Testing seven moments of two boson modes

The a are boson annihilation operators. Does any state have these means?
  (a) ⟨a₂⟩ = 0, ⟨a₂†a₂⟩ = 0.3, ⟨a₂†a₂²⟩ = −0.3, ⟨a₂†²a₁⟩ = 0.3, ⟨a₂†²a₂²⟩ = 0, ⟨a₂†²a₁a₂⟩ = 0.3, ⟨a₁†a₂†a₁a₂⟩ = 0.2
  (b) ⟨a₂⟩ = −0.22, ⟨a₂†a₂⟩ = 0.3, ⟨a₂†a₂²⟩ = −0.4, ⟨a₂†²a₁⟩ = 0, ⟨a₂†²a₂²⟩ = 0.3, ⟨a₂†²a₁a₂⟩ = −0.4, ⟨a₁†a₂†a₁a₂⟩ = 0.06
  (c) ⟨a₂⟩ = −0.06, ⟨a₂†a₂⟩ = 0.2, ⟨a₂†a₂²⟩ = −0.2, ⟨a₂†²a₁⟩ = 0.1, ⟨a₂†²a₂²⟩ = 0, ⟨a₂†²a₁a₂⟩ = 0.2, ⟨a₁†a₂†a₁a₂⟩ = 0.06
  (d) ⟨a₂⟩ = 0.4, ⟨a₂†a₂⟩ = 0.3, ⟨a₂†a₂²⟩ = 0.1, ⟨a₂†²a₁⟩ = 0.3, ⟨a₂†²a₂²⟩ = 0, ⟨a₂†²a₁a₂⟩ = −0.2, ⟨a₁†a₂†a₁a₂⟩ = 0.25

(a) For A = x₁·a₂† + x₂·a₁†a₂ + x₃·a₂†a₂ with real x, every state has ⟨A†A⟩ = xᵀMx ≥ 0. Here Mᵢⱼ is the real part of ⟨Oᵢ†Oⱼ⟩, for the operators O in A. The given means are real, so the adjoint of each operator has the same mean:
  M₁₁ = 1 + ⟨a₂†a₂⟩; M₁₂ = ⟨a₂†²a₁⟩; M₁₃ = ⟨a₂⟩ + ⟨a₂†a₂²⟩
  M₂₂ = ⟨a₂†a₂⟩ + ⟨a₁†a₂†a₁a₂⟩; M₂₃ = ⟨a₂†²a₁a₂⟩
  M₃₃ = ⟨a₂†a₂⟩ + ⟨a₂†²a₂²⟩
With the given numbers, M = [[1.3, 0.3, −0.3], [0.3, 0.5, 0.3], [−0.3, 0.3, 0.3]]. No principal 2 × 2 minor is negative. Completing squares,
  10xᵀMx = 3(−x₁ + x₂ + x₃)² + 2(3x₁ + x₂)² − 8x₁².

The squared forms are independent, so a negative coefficient makes xᵀMx negative for some x, and no state has these means. For example, A = a₂† − 2a₁†a₂ + 2a₂†a₂ demands 1 + 4⟨a₂⟩ + 9⟨a₂†a₂⟩ − 4⟨a₂†²a₁⟩ + 4⟨a₂†a₂²⟩ − 8⟨a₂†²a₁a₂⟩ + 4⟨a₁†a₂†a₁a₂⟩ + 4⟨a₂†²a₂²⟩ ≥ 0, but 1 + 9·0.3 − 4·0.3 + 4·(−0.3) − 8·0.3 + 4·0.2 = −0.3.

(b) With the given numbers, M = [[1.3, 0, −0.62], [0, 0.36, −0.4], [−0.62, −0.4, 0.6]]. Completing squares,
  50xᵀMx = (2/9)(9x₂ − 10x₃)² + (1/65)(65x₁ − 31x₃)² − (4099/585)x₃².

No state has these means: A = a₂† + a₁†a₂ + 2a₂†a₂ demands 1 + 4⟨a₂⟩ + 6⟨a₂†a₂⟩ + 2⟨a₂†²a₁⟩ + 4⟨a₂†a₂²⟩ + 4⟨a₂†²a₁a₂⟩ + ⟨a₁†a₂†a₁a₂⟩ + 4⟨a₂†²a₂²⟩ ≥ 0, but 1 + 4·(−0.22) + 6·0.3 + 4·(−0.4) + 4·(−0.4) + 0.06 + 4·0.3 = −0.02.

(c) With the given numbers, M = [[1.2, 0.1, −0.26], [0.1, 0.26, 0.2], [−0.26, 0.2, 0.2]]. Completing squares,
  50xᵀMx = (1/10)(−13x₁ + 10x₂ + 10x₃)² + 3(6x₁ + x₂)² − (649/10)x₁².

No state has these means: A = a₂† − 2a₁†a₂ + 3a₂†a₂ demands 1 + 6⟨a₂⟩ + 14⟨a₂†a₂⟩ − 4⟨a₂†²a₁⟩ + 6⟨a₂†a₂²⟩ − 12⟨a₂†²a₁a₂⟩ + 4⟨a₁†a₂†a₁a₂⟩ + 9⟨a₂†²a₂²⟩ ≥ 0, but 1 + 6·(−0.06) + 14·0.2 − 4·0.1 + 6·(−0.2) − 12·0.2 + 4·0.06 = −0.32.

(d) With the given numbers, M = [[1.3, 0.3, 0.5], [0.3, 0.55, −0.2], [0.5, −0.2, 0.3]]. Completing squares,
  20xᵀMx = (2/3)(5x₁ − 2x₂ + 3x₃)² + (1/21)(14x₁ + 19x₂)² − (62/7)x₂².

No state has these means: A = a₂† − a₁†a₂ − 2a₂†a₂ demands 1 − 4⟨a₂⟩ + 6⟨a₂†a₂⟩ − 2⟨a₂†²a₁⟩ − 4⟨a₂†a₂²⟩ + 4⟨a₂†²a₁a₂⟩ + ⟨a₁†a₂†a₁a₂⟩ + 4⟨a₂†²a₂²⟩ ≥ 0, but 1 − 4·0.4 + 6·0.3 − 2·0.3 − 4·0.1 + 4·(−0.2) + 0.25 = −0.35.